Delsarte–Yudin bounds for 15 axes on ℝP² with the flat-topped repulsion exp(−(r/0.6)³)

N = 15 undirected axes in ℝ³ act as classical particles. Two at an angle θ have the distance r = sin θ. The energy E sums exp(−(r/0.6)³) over all 105 pairs, and E₀ is its minimum. Particles may coincide.

Bounds are rounded outwards (lower ones down, upper ones up). Gaps and the slack on the trial come from the printed bounds, and shares of the slack are rounded so that they add up.

Write exp(−(r/0.6)³) as f(t), with t = cos²θ. The zonal polynomials of ℝP² are P₁ = (3t − 1)/2, P₂ = (35t² − 30t + 3)/8, P₃ = (231t³ − 315t² + 105t − 5)/16, P₄ = (6435t⁴ − 12012t³ + 6930t² − 1260t + 35)/128, P₅ = (46189t⁵ − 109395t⁴ + 90090t³ − 30030t² + 3465t − 63)/256, … By the addition theorem, each structure factor S_k = 1 + (2/15) Σ_pairs P_k(t) is a sum of squares. For h = Σ c_k P_k,
E = 112.5 c₀ − 7.5 h(1) + Σ_pairs (f − h) + 7.5 Σ_(k≥1) c_k S_k,
so E₀ ≥ 112.5 c₀ − 7.5 h(1) if h ≤ f and c₁, c₂, … ≥ 0. Numerically f = 0.194 + 0.567 P₁ + 0.303 P₂ + 0.0217 P₃ − 0.0463 P₄ − 0.0257 P₅ − 0.00743 P₆ + … The negative P₄ term rules out h = f.

Linear programs find h, and interval arithmetic proves h ≤ f. The dual optimum (uncertified) gives a particle w partners at each contact point t, and its first negative S_k shows the least degree worth trying next.
degree | t (w) with w ≥ 0.01 | f(t) | lower bound | next S_k ≤ −0.002 (k ≤ 30) | seconds
1 | 0.286 (14) | 0.061 | 6.41 | S₂ = −3.8 | 0.06
2 | 0 (6), 0.5 (8) | 0.01, 0.195 | 12.11 | S₃ = −2.1 | 0.04
3 | 0 (5.3), 0.429 (8.2), 1 (0.5) | 0.01, 0.136, 1 | 12.431 | S₅ = −0.60 | 0.06
5 | 0.007 (5.5), 0.437 (8), 1 (0.48) | 0.01, 0.141, 1 | 12.463 | – | 0.06

The best of 300 descents puts the particles on 11 sites, to within r = 0.02: 4 sites holding 2 and 7 sites holding 1. Between sites t runs from 0 to 0.609. Its S_k start 0.038, 0.020, 0.84, 3.7, 0.68, 1.1. Its verified energy gives 12.463 ≤ E₀ ≤ 13.137. Random positions average 20.375, so the correlation energy (the amount that the upper bound saves) is 7.238. Relative to the correlation energy, the gap is 93% at degree 1, 14% at 2, 9.8% at 3 and 9.3% at 5.

A short certificate is exactly
h = 0.1768 + 0.521 P₁ + 0.272 P₂ + 0.03 P₃,
with h ≤ f proved on 15 subintervals. It has h(1) = 0.9998 against f(1) = 1, so E₀ ≥ 12.391. Its slack on the trial is 0.746. From unrounded values, the S_k supply 50.5% of that, including S₁ (19.8%), S₂ (5.4%) and S₃ (25.3%). The table shares out the rest, assigning the trial's pairs to the nearest local minimum of f − h.
t | P₁, P₂, P₃ | f | h | pairs | share of slack
0 | −0.5, 0.375, −0.313 | 0.0098 | 0.0089 | 40 | 15.1%
0.429 | 0.144, −0.429, 0.019 | 0.1357 | 0.1356 | 61 | 34.3%
1 | 1, 1, 1 | 1.0000 | 0.9998 | 4 | 0.1%

The same h gives E₀ ≥ 0.0884N² − 0.4999N for every N.
N | lower | trial's sites × occupancy | upper
13 | 8.440 | 1×2 + 11×1 | 8.983
14 | 10.327 | 3×2 + 8×1 | 11.032
15 | 12.391 | 4×2 + 7×1 | 13.137
16 | 14.632 | 6×2 + 4×1 | 15.339
17 | 17.049 | 6×2 + 5×1 | 17.726

Must particles come close? If all pairs have r ≥ r₀, h ≤ f is only needed there, and degree 30 gives E ≥ 12.778 for r₀ = 0.2, E ≥ 13.017 for r₀ = 0.3 and E ≥ 13.227 for r₀ = 0.4. The last exceeds the upper bound, so every ground state has a pair with r < 0.4.